Two-photon Rabi model with a Kerr term: which of two sectors lies lower

A doublet (σz = ±1, σ₊ = σ₋† = |↑⟩⟨↓|) couples to an untruncated oscillator a. In units of a's quantum,
H = a†a + σz + 0.05a†²a² + 0.1(a² + a†²)(σ₊ + σ₋).
E₁ is the lowest energy among the states that H connects to |0,↓⟩ (no quanta), and E₂ the same for |1,↓⟩. Enclose E₂ − E₁.

Bounds are rounded outwards (lower ones down, upper ones up), and pivots are rounded down. Gaps come from the printed numbers.

First sector. a²σ₊ annihilates |0,↓⟩, and a†²σ₊ and a†²σ₋ alternately generate |0,↓⟩, |2,↑⟩, |4,↓⟩, |6,↑⟩, |8,↓⟩, …. In this chain d(n) = ⟨n|H|n⟩ and β(n) = ⟨n−1|H|n⟩², counting sites from 0.
|4j,↓⟩: d(2j) = 4j − 1 + 0.05(4j)(4j−1) = 0.8j² + 3.8j − 1, β(2j) = 0.01(4j)(4j−1).
|4j+2,↑⟩: d(2j+1) = (4j+2) + 1 + 0.05(4j+2)(4j+1) = 0.8j² + 4.6j + 3.1, β(2j+1) = 0.01(4j+2)(4j+1).
Thus d = −1, 3.1, 3.6, 8.5, 9.8, 15.5, 17.6, 24.1, … and β = 0, 0.02, 0.12, 0.3, 0.56, 0.9, 1.32, 1.82, ….

Second sector. a²σ₊ annihilates |1,↓⟩, and a†²σ₊ and a†²σ₋ alternately generate |1,↓⟩, |3,↑⟩, |5,↓⟩, |7,↑⟩, |9,↓⟩, ….
|4j+1,↓⟩: d(2j) = (4j+1) − 1 + 0.05(4j+1)(4j) = 0.8j² + 4.2j, β(2j) = 0.01(4j+1)(4j).
|4j+3,↑⟩: d(2j+1) = (4j+3) + 1 + 0.05(4j+3)(4j+2) = 0.8j² + 5j + 4.3, β(2j+1) = 0.01(4j+3)(4j+2).
Thus d = 0, 4.3, 5, 10.1, 11.6, 17.5, 19.8, 26.5, … and β = 0, 0.06, 0.2, 0.42, 0.72, 1.1, 1.56, 2.1, ….

In the first sector, ψ = (20, −1) has Σψ² = 401 and Σdψ² = −400 + 3.1 = −396.9, and the links subtract 2(20√0.02) ≥ 5.65, so ⟨H⟩ ≤ (−396.9 − 5.65)/401 ≤ −1.003. For any weight q > 0, a link can lower the energy by at most qψ(n)² + (β/q)ψ(n−1)², by a completed square. So H ≥ diag R, with R(n) = d(n) − q(n) − β(n+1)/q(n+1) and q(0) = 0. In the second sector, q(2j) = 0.8(4j+1) and q(2j+1) = 0.8(4j+3) give, for n ≥ 1,
R(2j) = 0.8j² + 4.2j − 0.8(4j+1) − 0.0125(4j+2) = 0.8j² + 0.95j − 0.825,
R(2j+1) = 0.8j² + 5j + 4.3 − 0.8(4j+3) − 0.0125(4j+4) = 0.8j² + 1.75j + 1.85.
Beyond site 3, R(n) ≥ R(4) = 4.275 ≥ x = −0.016, so there the pivots of H − x, eliminated inwards by p(n) = d(n) − x − β(n+1)/p(n+1), are at least q(n). From q(4) = 7.2, rounding down:
p(3): 10.116 − 0.72/7.2 → 10.016
p(2): 5.016 − 0.42/10.016 → 4.974
p(1): 4.316 − 0.2/4.974 → 4.275
p(0): 0.016 − 0.06/4.275 → 0.001
All are positive, so E₂ ≥ −0.016 > −1.003 ≥ E₁.

Conversely, for E₂, ψ = (20, −1) has Σψ² = 401 and Σdψ² = 4.3 = 4.3, and the links subtract 2(20√0.06) ≥ 9.79, so ⟨H⟩ ≤ (4.3 − 9.79)/401 ≤ −0.013. For E₁, q(2j) = 4j and q(2j+1) = 4j+2 give
R(2j) = 0.8j² + 3.8j − 1 − 4j − 0.01(4j+1) = 0.8j² − 0.24j − 1.01,
R(2j+1) = 0.8j² + 4.6j + 3.1 − (4j+2) − 0.01(4j+3) = 0.8j² + 0.56j + 1.07.
Beyond site 3, R(n) ≥ R(4) = 1.71 ≥ x = −1.006, and from q(4) = 8:
p(3): 9.506 − 0.56/8 → 9.436
p(2): 4.606 − 0.3/9.436 → 4.574
p(1): 4.106 − 0.12/4.574 → 4.079
p(0): 0.006 − 0.02/4.079 → 0.001
Hence 0.987 ≤ E₂ − E₁ ≤ −0.013 + 1.006 = 0.993.

With more digits, and the two gaps' sum relative to the splitting of about 0.991:
last site kept | E₁ | E₂ | both gaps/splitting | decided | time
1 | [−1.004909, −1.004872] | [−0.01408, −0.01390] | 2.2e-4 | yes | 7 ms
2 | [−1.00490370, −1.00490334] | [−0.0140399, −0.0140378] | 2.5e-6 | yes | 6 ms
3 | [−1.0049035675, −1.0049035658] | [−0.014038981, −0.014038969] | 1.4e-8 | yes | 7 ms
So 0.990864584 ≤ E₂ − E₁ ≤ 0.990864599 from the last row, against 1 without the coupling. The last row's upper states have ⟨a†a⟩ ≈ 0.00243 and ⟨σz⟩ ≈ −0.998, against ⟨a†a⟩ ≈ 1.01 and ⟨σz⟩ ≈ −0.993 (uncertified).

With the couplings scaled by λ:
λ | E₂ − E₁
0.25 | [0.999, 1.000]
0.5 | [0.997, 0.998]
0.75 | [0.994, 0.995]
1 | [0.990, 0.991]
1.25 | [0.985, 0.986]
1.5 | [0.979, 0.980]
2 | [0.962, 0.963]